7 repelling beads joined by 9 springs

Classical beads a to g move in three dimensions. Each of the springs ab, bc, bd, be, bg, cd, cf, de, ef has the energy r²/2, and each of the 21 pairs of beads adds 1/r, r being their distance. Springs can cross. Enclose the lowest energy E₀.

Bounds are rounded outwards (lower ones down, upper ones up), the best c down, and energies in other dimensions up. Unless stated otherwise, gaps come from the printed bounds.

For any w > 0, 1/r ≥ m(w) − wr²/2 with m = (3/2)w^(1/3), and equality at w = 1/r³. Giving each pair a weight w leaves Σ m(w) plus a quadratic form in the positions, with the matrix Ω = L − L(w), where L is the springs' graph Laplacian and L(w) that of the weights. So Ω ⪰ 0 proves E₀ ≥ Σ m(w).

Equal weights. The degrees are 1, 5, 3, 3, 3, 2, 1, and det(λ − L) = λ(λ − 1)(λ − 3)(λ⁴ − 14λ³ + 65λ² − 112λ + 56). Its lowest nonzero root, 0.8395, must cover the eigenvalue 7w of L(w), so w = 0.1199 (rounded down) and E₀ ≥ 15.53.

Paths. There are 9, 10, 2 pairs at graph distances D = 1, 2, 3. Try w = c/D³. By Cauchy–Schwarz a pair's r² is at most D times the sum of r² along a shortest path, so it loads each spring there by c/D², shared equally among such paths. The loads, divided by c, are
ab bg: 1 + 4/4 + 1/9 = 2.1111
bc be: 1 + (17/6)/4 + 1/9 = 1.8194
bd: 1 + 2/4 = 1.5
cf ef: 1 + (4/3)/4 + 1/9 = 1.4444
cd de: 1 + (5/6)/4 = 1.2083
Loads up to 1 keep Ω ⪰ 0, so c ≈ 0.4737. The unrounded c gives m ≈ 1.1693, 0.5846, 0.3898 and E₀ ≥ 17.14. Testing Ω directly allows c = 0.582, for 18.36.

Free weights. E is convex in the Gram matrix of the beads, so its minimum in 6 dimensions is easy to find, and its unrounded distances give the best w, here rounded down.
pairs | D | r | w | m | r in 3D
ab bg | 1 | 1.350 | 0.406 | 1.1107 | 1.35–1.36
bc be | 1 | 1.291 | 0.464 | 1.1613 | 1.30
bd | 1 | 1.093 | 0.766 | 1.3725 | 1.10
cd de | 1 | 1.059 | 0.843 | 1.4170 | 1.05
cf ef | 1 | 1.173 | 0.619 | 1.2784 | 1.17
ac ae cg eg | 2 | 2.377 | 0.0744 | 0.6309 | 2.31–2.48
ad dg | 2 | 2.193 | 0.0947 | 0.6837 | 1.97–2.43
ag | 2 | 1.848 | 0.158 | 0.8109 | 1.80
bf | 2 | 2.053 | 0.115 | 0.7294 | 2.06
ce | 2 | 1.294 | 0.461 | 1.1588 | 1.30
df | 2 | 1.693 | 0.206 | 0.8859 | 1.67
af fg | 3 | 3.127 | 0.0326 | 0.4792 | 2.93–3.37
Ω has the diagonal 0.16, 2.379, 0.464, 0.153, 0.464, 0.376, 0.16, and exact elimination finds only the positive pivots 0.160, 0.172, 0.04, 0.002, 0.004, 0.0008. So E₀ ≥ 19.741. Weights of 14 digits (<0.01 s) give 19.749, and with the best of 150 descents in 3D,
19.749 ≤ E₀ ≤ 19.775.

Relative to the upper bound, the gap is 21% with equal weights, 13% with paths, 7.2% with the best c and 0.13% with free weights. The relaxed optimum spans 4 dimensions (numerically), with Σx² = 7.67, 1.71, 0.837, 0.806 along its principal axes. The trial has Σx² = 7.95, 2.33, 0.845. Of the gap, from unrounded values, 0.6% is the quadratic form Ω, and the tangents lose 99.4%, led by the rows of ad (60.9%), af (19.2%) and ac (14.2%). The best energies found in 1D (22.531) and in 2D (20.068) obey the same bound.